Which importance score picks the best cubic operators

Example 1: the molecule C₃H₆OS (SMILES CSCC=O), in the valence orbitals of 6-31G

The molecule C₃H₆OS (SMILES CSCC=O, with its heavy atoms numbered from the left). Its nuclei are fixed at these points, in Å:
C1 0.187 −1.206 −1.27
S −0.287 0.534 −1.091
C3 0.614 0.929 0.457
C4 −0.255 0.238 1.454
O −0.068 −0.878 1.861
H6 −0.004 −1.73 −0.337
H7 −0.428 −1.618 −2.063
H8 1.238 −1.269 −1.54
H9 0.614 2.01 0.556
H10 1.622 0.523 0.396
H11 −1.171 0.803 1.707
We keep 30 electrons in 26 localized RHF/6-31G valence orbitals, freeze 18 core electrons and leave out everything beyond the span of the intrinsic atomic orbitals (built on a minimal ANO-RCC basis). Filled in Hartree–Fock: 1 = σ(C1–S), 2 = σ(C1–H6), 3 = σ(C1–H7), 4 = σ(C1–H8), 5 = sp(S), 6 = p(S), 7 = σ(S–C3), 8 = σ(C3–C4), 9 = σ(C3–H9), 10 = σ(C3–H10), 11 = σ(C4–O), 12 = π(C4–O), 13 = σ(C4–H11), 14 = sp(O), 15 = p(O). Empty: 16 = σ*(C1–S), 17 = σ*(C1–H6), 18 = σ*(C1–H7), 19 = σ*(C1–H8), 20 = σ*(S–C3), 21 = σ*(C3–C4), 22 = σ*(C3–H9), 23 = σ*(C3–H10), 24 = σ*(C4–O), 25 = π*(C4–O), 26 = σ*(C4–H11).

H is the Hamiltonian in these orbitals, defined by its integrals rounded to doubles, and E₀ is its lowest singlet energy, in this finite basis and not the continuum. Energies are in millihartree, measured from the Hartree–Fock energy, rounded to −589.32422 hartree. Hartree–Fock means the solution that our iterations reach, which need not be the lowest. Bounds are proved, rounding errors included, and other numbers are only computed. The bounds are rounded outwards, and the windows between them come from the printed numbers. A solve can stop short of its optimum, usually by under 0.1 millihartree, so two solves of the same program can differ slightly.

A lower bound L comes from a semidefinite program that writes H − L as a sum of squares, plus terms that vanish at this electron number and spin. The P, Q and G conditions supply the squares O†O in which O is a sum of terms a_p a_q (P), of terms a†_p a†_q (Q), or of terms a†_p a_q and a constant (G). The T2′ condition supplies (C + u)†(C + u) + (C + v)(C + v)†, whose three-body parts cancel. Here C is a sum of cubic terms a†_p a_q a_r, and u and v are sums of single annihilators. We use the doublet part of T2′, in which C has spin ½ and is a sum of terms E_pq a_r, where E_pq = a†_p↑ a_q↑ + a†_p↓ a_q↓. The dual program minimizes the energy over one- and two-electron density matrices that give the vanishing terms a zero mean and no allowed square a negative one. No real state need have these relaxed density matrices. A square's mean is a quadratic form in its coefficients, so each condition says that this form's matrix has no negative eigenvalue. To write it, we normal-order the terms with respect to Hartree–Fock, and count distinct products of spin-orbital operators as orthonormal.

An upper bound comes from a trial state, for which we try two or more choices of orbitals and starting point, suggested by a rough solve with T2′, and keep the most promising. Apart from the bound, we compute the state's second-order perturbation correction, from a random sample of its terms if there are too many to sum.

A selected-CI trial state of about 2 million determinants in localized orbitals gives E₀ ≤ −280.6, and second-order perturbation theory would lower its energy by 0.88. P, Q and G give E₀ ≥ −374.9, so the window between the bounds is 94.3 wide.

The whole T2′ matrix has rows for 26³ = 17576 index triples pqr. It gives E₀ ≥ −284.1, a window of 3.5. We now start from no triples, and add them in batches. In each round every score below proposes the remaining triples that it ranks highest, we solve with each proposal, and we keep the one that gains most. The batches' sizes are drawn at random, first as 2% to 4% of all triples and then as 45% to 90% of those that we have, and rounded to one figure. We stop once we have 97% of the whole matrix's gain, or when the next batch, before rounding, would take us past 70% of its triples. The triples pqr and prq go together, with the larger of their scores. We work out the scores with energies in hartree, and add 10⁻⁷ d_p d_q d_r to break ties. Here d_p is how far the trial state's occupation of p lies from Hartree–Fock's, and Γ_ps,qr = Σ_στ ⟨a†_pσ a†_sτ a_rτ a_qσ⟩ is the two-electron density matrix.
- least change: the least of d_p, d_q and d_r.
- occupied annihilators: how many of q and r are occupied in Hartree–Fock.
- exchange: the exchange integral (pq|qp) times d_r.
- integrals: the sum of (pq|sr)² over s ≠ r.
- amplitudes: the sum over s of the squared first-order amplitude (pq|sr)/(|f_p − f_q| + |f_s − f_r|), with f the diagonal of the spin-averaged Fock matrix, when q and r are occupied and p and s empty or the reverse.
- discrepancy: the sum over s of the squared difference between the present relaxed Γ_ps,qr and the trial state's.
- random: a random number.

In order of the orbitals, d = 0.029, 0.022, 0.022, 0.022, 0.008, 0.004, 0.032, 0.024, 0.023, 0.023, 0.018, 0.072, 0.023, 0.005, 0.009, 0.035, 0.022, 0.022, 0.022, 0.038, 0.028, 0.023, 0.023, 0.023, 0.077, 0.026.

Before trying a change, we find the lowest and the fifth-lowest eigenvalue of the enlarged T2′ matrix at the present relaxed density matrices, in thousandths. A negative eigenvalue is a violation, and any above −0.05 is shown as 0. For each proposal we also give its two highest triples, and its commonest patterns. A pattern such as e†ff says that p is an empty valence orbital and q and r are filled.

Round 1, with a batch of at most 600 triples.
score | highest triples | patterns | lowest eigenvalue | fifth
least change | (25,25,25) (12,25,25) | e†fe 28%, e†ee 21%, f†fe 20% | −5.9 | −4.3
occupied annihilators | (25,12,12) (12,12,12) | e†ff 51%, f†ff 49% | −1.5 | −0.2
exchange | (11,25,11) (14,25,14) | f†fe 37%, f†ff 32%, e†ee 17% | −4.0 | −2.2
integrals | (14,25,14) (14,14,12) | f†ff 27%, f†fe 26%, e†fe 22% | −11.4 | −8.8
amplitudes | (25,12,12) (12,25,25) | e†ff 52%, f†ee 48% | −14.1 | −10.0
discrepancy | (14,25,14) (11,25,11) | f†ff 28%, e†ff 27%, f†fe 22% | −8.0 | −4.7
random | (15,21,12) (7,21,8) | f†fe 28%, f†ff 26%, e†fe 20% | −0.9 | 0
Gains (here and below, from the unrounded bounds), largest first: amplitudes 27.9, integrals 16.3, discrepancy 1.9, exchange 1.7, least change 0.84, occupied annihilators 0.01, random 0.00.
The best proposal makes 600 triples and gives E₀ ≥ −347.1, a window of 66.5.

Round 2, with a batch of at most 500 triples.
score | highest triples | patterns | lowest eigenvalue | fifth
least change | (25,25,25) (25,25,12) | e†fe 32%, e†ee 25%, f†fe 21% | −12.0 | −9.2
occupied annihilators | (12,12,12) (16,12,12) | f†ff 54%, e†ff 46% | −5.8 | −4.1
exchange | (11,25,11) (14,25,14) | f†fe 35%, f†ff 32%, e†ee 19% | −12.9 | −9.7
integrals | (14,25,14) (14,14,12) | f†ff 30%, f†fe 29%, e†fe 24% | −11.9 | −9.3
amplitudes | (21,15,8) (6,23,20) | e†ff 53%, f†ee 47% | −8.3 | −6.3
discrepancy | (14,25,14) (11,25,11) | f†ff 40%, f†fe 30%, e†ff 19% | −12.7 | −8.2
random | (25,24,16) (1,23,7) | f†fe 26%, e†fe 24%, f†ff 18% | −4.2 | −3.4
Gains, largest first: integrals 29.0, exchange 18.1, amplitudes 15.6, discrepancy 15.0, least change 9.8, random 3.9, occupied annihilators 3.4.
The best proposal makes 1099 triples and gives E₀ ≥ −318.1, a window of 37.5.

Round 3, with a batch of at most 700 triples.
score | highest triples | patterns | lowest eigenvalue | fifth
least change | (20,25,25) (25,25,20) | e†fe 30%, f†fe 27%, e†ee 14% | −8.2 | −5.1
occupied annihilators | (16,12,12) (7,12,12) | f†ff 52%, e†ff 48% | −8.4 | −3.1
exchange | (2,25,2) (10,25,10) | f†fe 29%, f†ff 27%, e†fe 21% | −14.4 | −12.8
integrals | (24,25,12) (5,25,5) | f†fe 30%, e†fe 29%, f†ff 27% | −13.3 | −11.8
amplitudes | (21,15,8) (6,23,20) | e†ff 53%, f†ee 47% | −6.3 | −4.2
discrepancy | (25,10,9) (24,10,9) | e†ff 39%, f†ee 35%, f†ff 12% | −14.1 | −6.5
random | (18,24,4) (13,23,22) | f†fe 29%, e†fe 25%, f†ff 19% | −4.9 | −3.0
Gains, largest first: amplitudes 13.7, integrals 10.3, discrepancy 9.2, exchange 5.1, least change 4.7, occupied annihilators 3.2, random 2.3.
The best proposal makes 1798 triples and gives E₀ ≥ −304.4, a window of 23.8.

Round 4, with a batch of at most 1000 triples.
score | highest triples | patterns | lowest eigenvalue | fifth
least change | (20,25,25) (25,25,20) | e†fe 32%, f†fe 28%, e†ee 18% | −10.8 | −6.0
occupied annihilators | (16,12,12) (7,12,12) | f†ff 56%, e†ff 44% | −7.9 | −3.6
exchange | (2,25,2) (10,25,10) | f†fe 29%, e†fe 27%, f†ff 26% | −14.2 | −13.2
integrals | (24,25,12) (5,25,5) | f†fe 32%, e†fe 31%, f†ff 25% | −13.4 | −11.9
amplitudes | (25,2,1) (20,4,1) | e†ff 58%, f†ee 42% | −4.1 | −2.7
discrepancy | (23,13,12) (12,23,17) | e†ff 36%, f†ee 32%, f†ff 15% | −13.3 | −9.0
random | (9,24,16) (16,23,4) | f†fe 30%, f†ff 22%, e†fe 21% | −4.7 | −3.2
Gains, largest first: integrals 10.0, exchange 5.8, least change 4.6, discrepancy 4.4, amplitudes 4.2, random 2.4, occupied annihilators 2.3.
The best proposal makes 2798 triples and gives E₀ ≥ −294.4, a window of 13.8.

Round 5, with a batch of at most 2000 triples.
score | highest triples | patterns | lowest eigenvalue | fifth
least change | (20,25,25) (20,25,12) | e†fe 30%, f†fe 28%, e†ee 16% | −8.7 | −4.3
occupied annihilators | (16,12,12) (7,12,12) | f†ff 55%, e†ff 45% | −9.1 | −5.6
exchange | (4,25,4) (3,25,3) | f†fe 34%, e†fe 25%, f†ff 19% | −11.0 | −9.2
integrals | (24,24,18) (24,26,14) | f†fe 36%, e†fe 30%, f†ff 22% | −11.1 | −9.5
amplitudes | (25,2,1) (20,4,1) | e†ff 59%, f†ee 41% | −1.7 | −1.3
discrepancy | (23,4,3) (4,25,4) | e†ff 47%, f†ee 37% | −9.9 | −8.8
random | (25,4,4) (10,26,1) | f†fe 30%, e†fe 23%, f†ff 20% | −5.8 | −2.2
Gains, largest first: integrals 5.2, amplitudes 4.1, discrepancy 3.9, least change 3.6, exchange 3.1, occupied annihilators 2.6, random 2.1.
The best proposal makes 4797 triples and gives E₀ ≥ −289.2, a window of 8.6.

Round 6, with a batch of at most 2000 triples.
score | highest triples | patterns | lowest eigenvalue | fifth
least change | (16,25,25) (16,25,12) | f†fe 27%, e†fe 25%, f†ff 14% | −1.3 | −0.9
occupied annihilators | (16,12,12) (1,12,12) | f†ff 52%, e†ff 48% | −1.2 | −0.9
exchange | (3,25,18) (18,25,3) | f†fe 30%, e†fe 23%, f†ff 16% | −1.1 | −0.9
integrals | (6,9,5) (7,22,5) | f†fe 33%, e†fe 25%, e†ff 14% | −1.4 | −1.0
amplitudes | (25,2,1) (20,4,1) | e†ff 59%, f†ee 41% | −1.2 | −0.9
discrepancy | (12,24,16) (13,25,16) | e†ff 55%, f†ee 43% | −1.2 | −1.0
random | (11,14,1) (11,19,8) | f†fe 30%, e†fe 21%, f†ff 20% | −0.8 | −0.5
Gains, largest first: amplitudes 3.7, discrepancy 3.4, integrals 2.4, occupied annihilators 1.7, exchange 1.7, least change 1.3, random 1.1.
The best proposal makes 6797 triples and gives E₀ ≥ −285.5, a window of 4.9.

So 39% of the triples gain 89.4 of the possible 90.8, or 98%.

Example 2: propiolic acid with the three bonds at C3 each 8° out of plane, in the valence orbitals of 6-31G

The definitions and methods carry over from above, with every symbol now referring to this example.

Propiolic acid (C₃H₂O₂, SMILES C#CC(=O)O, with its heavy atoms numbered from the left), with the three bonds at C3 each 8° out of plane. Its nuclei are fixed at these points, in Å:
C1 0.042 −0.046 −2.148
C2 −0.052 0 −0.953
C3 −0.163 0.12 0.479
O4 0.062 1.149 1.059
O5 0.034 −1.071 1.055
H6 0.123 −0.099 −3.194
H7 0.142 −0.965 2.014
We keep 26 electrons in 22 localized RHF/6-31G valence orbitals, freeze 10 core electrons and leave out everything beyond the span of the intrinsic atomic orbitals (built on a minimal ANO-RCC basis). Filled in Hartree–Fock: 1 = σ(C1–C2), 2 = π(C1–C2), 3 = π′(C1–C2), 4 = σ(C1–H6), 5 = σ(C2–C3), 6 = σ(C3–O4), 7 = π(C3–O4), 8 = σ(C3–O5), 9 = sp(O4), 10 = p(O4), 11 = sp(O5), 12 = p(O5), 13 = σ(O5–H7). Empty: 14 = σ*(C1–C2), 15 = π*(C1–C2), 16 = π*′(C1–C2), 17 = σ*(C1–H6), 18 = σ*(C2–C3), 19 = σ*(C3–O4), 20 = π*(C3–O4), 21 = σ*(C3–O5), 22 = σ*(O5–H7).

Energies are in millihartree, measured from the Hartree–Fock energy, rounded to −264.29537 hartree.

A selected-CI trial state of about 1 million determinants in localized orbitals gives E₀ ≤ −301.8, and second-order perturbation theory would lower its energy by 0.99. P, Q and G give E₀ ≥ −384.5, so the window between the bounds is 82.7 wide.

The whole T2′ matrix has rows for 22³ = 10648 index triples pqr. It gives E₀ ≥ −306.4, a window of 4.6. We now start from no triples, and add them in batches.
- product: d_p d_q d_r.
- relaxed Γ: the sum of Γ_ps,qr² over s in the present relaxed density matrices, for p and s different from q and r.
- eigenvectors: the squared coefficient of the triple in the ten lowest eigenvectors of the whole T2′ matrix at the present relaxed density matrices, each weighted by the size of its eigenvalue, and averaged over pqr and prq.

In order of the orbitals, d = 0.017, 0.070, 0.070, 0.021, 0.023, 0.018, 0.065, 0.022, 0.004, 0.014, 0.005, 0.016, 0.021, 0.017, 0.073, 0.072, 0.020, 0.025, 0.024, 0.079, 0.033, 0.024.

Round 1, with a batch of at most 300 triples.
score | highest triples | patterns | lowest eigenvalue | fifth
product | (20,20,20) (15,20,20) | e†fe 27%, f†fe 21%, e†ee 18% | −5.9 | −4.3
exchange | (6,20,6) (11,20,11) | f†fe 36%, f†ff 25%, e†ee 21% | −6.5 | −1.8
relaxed Γ | (3,16,15) (15,3,2) | f†ee 49%, e†ff 48% | −11.6 | −6.2
discrepancy | (9,20,9) (6,20,6) | f†fe 33%, f†ff 29%, e†fe 18% | −4.8 | −1.1
eigenvectors | (22,22,22) (4,4,4) | e†ee 35%, f†fe 20%, e†fe 20% | −10.5 | −4.2
random | (6,16,1) (18,14,3) | f†fe 26%, e†fe 22%, f†ff 19% | −0.3 | 0
Gains (here and below, from the unrounded bounds), largest first: relaxed Γ 8.8, eigenvectors 1.6, exchange 0.58, product 0.48, discrepancy 0.36, random 0.00.
The best proposal makes 300 triples and gives E₀ ≥ −375.7, a window of 73.9.

Round 2, with a batch of at most 200 triples.
score | highest triples | patterns | lowest eigenvalue | fifth
product | (20,20,20) (15,20,20) | e†fe 29%, f†fe 25%, e†ee 21% | −9.8 | −6.8
exchange | (6,20,6) (11,20,11) | f†fe 33%, f†ff 30%, e†ee 19% | −9.8 | −5.5
relaxed Γ | (18,2,2) (21,5,3) | f†ee 47%, e†ff 46% | −9.2 | −4.2
discrepancy | (9,20,9) (6,20,6) | f†fe 50%, f†ff 34% | −11.4 | −4.0
eigenvectors | (22,22,22) (16,16,3) | e†ee 36%, f†fe 22%, e†fe 21% | −13.7 | −9.6
random | (6,17,5) (15,12,8) | f†fe 33%, f†ff 18%, e†fe 17% | −2.7 | −1.7
Gains, largest first: relaxed Γ 10.1, eigenvectors 9.9, exchange 3.9, discrepancy 3.7, product 2.6, random 1.5.
The best proposal makes 499 triples and gives E₀ ≥ −365.5, a window of 63.7.

Round 3, with a batch of at most 300 triples.
score | highest triples | patterns | lowest eigenvalue | fifth
product | (20,20,20) (15,20,20) | e†fe 30%, e†ee 28%, f†fe 23% | −11.9 | −8.2
exchange | (6,20,6) (11,20,11) | f†fe 36%, f†ff 25%, e†ee 21% | −14.5 | −9.5
relaxed Γ | (14,5,5) (5,14,14) | e†ff 50%, f†ee 44% | −8.2 | −4.9
discrepancy | (6,20,6) (9,20,9) | f†ff 40%, f†fe 35%, e†fe 17% | −12.2 | −6.6
eigenvectors | (22,22,22) (15,15,2) | e†ee 36%, f†fe 23%, e†fe 23% | −16.5 | −11.6
random | (17,14,8) (15,12,12) | f†fe 37%, e†fe 18%, f†ff 18% | −3.5 | −2.2
Gains, largest first: eigenvectors 14.2, relaxed Γ 10.4, exchange 8.4, discrepancy 7.3, product 5.7, random 3.3.
The best proposal makes 798 triples and gives E₀ ≥ −351.3, a window of 49.5.

Round 4, with a batch of at most 500 triples.
score | highest triples | patterns | lowest eigenvalue | fifth
product | (15,20,20) (16,20,20) | e†fe 36%, f†fe 22%, e†ee 20% | −6.0 | −4.3
exchange | (11,20,11) (9,20,9) | f†fe 33%, f†ff 32%, e†fe 20% | −8.5 | −5.5
relaxed Γ | (1,17,15) (17,7,1) | e†ff 48%, f†ee 42% | −6.9 | −5.2
discrepancy | (9,20,9) (8,20,8) | f†ff 36%, f†fe 34%, e†ff 19% | −8.5 | −4.3
eigenvectors | (4,4,4) (17,17,4) | f†fe 34%, e†fe 26%, e†ee 25% | −13.6 | −7.9
random | (11,14,5) (16,19,10) | f†fe 38%, e†fe 21%, f†ff 20% | −2.8 | −1.9
Gains, largest first: relaxed Γ 15.7, eigenvectors 13.7, exchange 12.2, discrepancy 10.5, product 5.1, random 4.7.
The best proposal makes 1298 triples and gives E₀ ≥ −335.7, a window of 33.9.

Round 5, with a batch of at most 1000 triples.
score | highest triples | patterns | lowest eigenvalue | fifth
product | (15,20,20) (16,20,20) | e†fe 30%, f†fe 29%, e†ee 14% | −8.8 | −5.5
exchange | (11,20,11) (9,20,9) | f†ff 34%, f†fe 32%, e†fe 23% | −10.7 | −7.2
relaxed Γ | (15,12,3) (12,22,15) | e†ff 47%, f†ee 32%, e†fe 10% | −5.5 | −3.9
discrepancy | (9,20,9) (11,20,11) | f†fe 38%, f†ff 25%, e†ff 18% | −9.6 | −6.5
eigenvectors | (4,4,4) (17,17,4) | f†fe 31%, e†fe 30%, e†ee 20% | −14.3 | −9.9
random | (18,22,7) (18,20,9) | f†fe 34%, f†ff 23%, e†fe 21% | −4.8 | −3.0
Gains, largest first: eigenvectors 16.0, exchange 15.0, discrepancy 12.9, relaxed Γ 8.4, product 7.2, random 5.3.
The best proposal makes 2298 triples and gives E₀ ≥ −319.7, a window of 17.9.

Round 6, with a batch of at most 1000 triples.
score | highest triples | patterns | lowest eigenvalue | fifth
product | (15,20,20) (16,20,20) | f†fe 29%, e†fe 25%, f†ff 18% | −2.2 | −1.5
exchange | (11,20,11) (9,20,9) | f†fe 34%, e†fe 27%, f†ff 25% | −2.3 | −1.7
relaxed Γ | (15,12,3) (12,22,15) | e†ff 51%, f†ee 34% | −2.2 | −1.7
discrepancy | (11,20,11) (8,20,8) | e†ff 32%, f†fe 25%, f†ee 20% | −2.2 | −1.8
eigenvectors | (20,22,13) (22,22,12) | f†fe 41%, f†ff 29%, e†fe 21% | −3.8 | −2.8
random | (6,22,13) (15,9,7) | f†fe 33%, e†fe 22%, f†ff 21% | −1.4 | −0.9
Gains, largest first: discrepancy 6.1, exchange 6.0, eigenvectors 5.7, relaxed Γ 5.5, random 2.5, product 2.2.
The best proposal makes 3297 triples and gives E₀ ≥ −313.6, a window of 11.8.

Round 7, with a batch of at most 3000 triples.
score | highest triples | patterns | lowest eigenvalue | fifth
product | (15,20,20) (16,20,20) | f†fe 31%, e†fe 28%, f†ff 16% | −3.1 | −2.5
exchange | (14,15,14) (14,14,2) | f†fe 34%, e†fe 27%, f†ff 19% | −3.1 | −2.4
relaxed Γ | (22,13,7) (7,20,14) | f†fe 28%, e†ff 23%, e†fe 22% | −3.2 | −2.8
discrepancy | (7,20,14) (4,20,14) | f†fe 28%, e†ff 21%, e†fe 19% | −3.1 | −2.6
eigenvectors | (16,17,4) (15,16,16) | f†fe 40%, f†ff 27%, e†fe 24% | −3.6 | −3.1
random | (15,19,17) (13,19,1) | f†fe 33%, f†ff 24%, e†fe 23% | −2.0 | −1.6
Gains, largest first: relaxed Γ 6.1, discrepancy 5.7, exchange 5.3, eigenvectors 5.2, product 3.7, random 3.4.
The best proposal makes 6297 triples and gives E₀ ≥ −307.5, a window of 5.7.

So 59% of the triples gain 77.0 of the possible 78.1, or 99%.